A ring of 15 squares around 1/10 of a flux quantum

· · A · ·
B C D E ·
F ○ G H ·
I J K L M
· N O · ·

A flux f = 1/10 threads the hole ○, and the lettered unit squares are field-free, with Neumann walls. Bound the lowest eigenvalue λ₁ of the continuum magnetic Laplacian.

Bounds, including those on the difference between two levels, are rounded outwards (lower ones down, upper ones up). Gaps and that difference come from the printed bounds.

For an upper bound, let ψ have constant modulus, and let its phase change only across the strips from the hole to the outside: C and F of length 1; GH and JN of length 2. They add like resistors, to Σ1/length = 3, so λ₁ ≤ (π/5)²/(15×3) ≤ 0.00878.

From below, split ψ into its means on the squares and a remainder, which costs at least π². That gives 1/λ₁ ≤ 1/a + 1/π², where a is the lowest level of the squares' graph Laplacian, with the phase π/5 on IJ. Less 0.00369, that matrix has these Gaussian pivots:

square | neighbours | diagonal | pivot
A | D | 0.99631 | 0.996
B | C F | 1.99631 | 1.996
C | B D | 1.99631 | 1.495
D | A C E G | 3.99631 | 2.324
E | D H | 1.99631 | 1.566
F | B I | 1.99631 | 1.266
G | D H K | 2.99631 | 2.421
H | E G L | 2.99631 | 1.666
I | F J | 1.99631 | 1.184
J | I K N | 2.99631 | 2.152
K | G J L O | 3.99631 | 2.866
L | H K M | 2.99631 | 1.742
M | L | 0.99631 | 0.422
N | J O | 1.99631 | 1.348
O | K N | 1.99631 | 1.8×10⁻⁵

All 15 are positive, so a > 0.00369 and λ₁ ≥ 0.00368. On Crouzeix–Raviart triangles of diameter h:

h | edges | Liu's bound | linear Ritz | gap/Ritz | time
1 | 102 | 0.00413 | 0.00556 | 26% | 10 ms
1/2 | 384 | 0.00448 | 0.00506 | 11% | 20 ms
1/4 | 1488 | 0.00464 | 0.00488 | 4.9% | 50 ms
1/8 | 5856 | 0.004710 | 0.004801 | 1.9% | 0.2 s

Given Liu's bound on a higher level, Lehmann–Goerisch with quartic elements encloses two.

f | graph bound | given | λ₁ | λ₂ | strips' bound
1/12 | 0.00255 | λ₃ ≥ 0.495 | 0.003308 to 0.003309 | 0.3961 to 0.3963 | π²/1620 ≤ 0.00610
1/10 | 0.00368 | λ₃ ≥ 0.504 | 0.004754 to 0.004755 | 0.3857 to 0.3859 | π²/1125 ≤ 0.00878
1/6 | 0.0100 | λ₃ ≥ 0.543 | 0.01304 to 0.01305 | 0.3444 to 0.3445 | π²/405 ≤ 0.0244
1/4 | 0.0220 | λ₃ ≥ 0.588 | 0.02851 to 0.02852 | 0.2948 to 0.2950 | π²/180 ≤ 0.0549
1/3 | 0.0370 | λ₃ ≥ 0.627 | 0.04807 to 0.04808 | 0.2503 to 0.2504 | 4π²/405 ≤ 0.0975
5/12 | 0.0519 | λ₃ ≥ 0.655 | 0.06750 to 0.06751 | 0.2156 to 0.2157 | 5π²/324 ≤ 0.153
1/2 | 0.0589 | λ₃ ≥ 0.666 | 0.07682 to 0.07684 | 0.2011 to 0.2012 | π²/45 ≤ 0.220

At f = 1/2 they avoid crossing by 0.124 to 0.125, and the lower quartic state has these probabilities, in percent and uncertified:

   ·    ·  7.4    ·    ·
 0.4  2.9  7.0  9.0    ·
 0.4    ○  8.3  9.8    ·
 2.5  5.6  8.6 10.5 12.0
   ·  7.1  8.5    ·    ·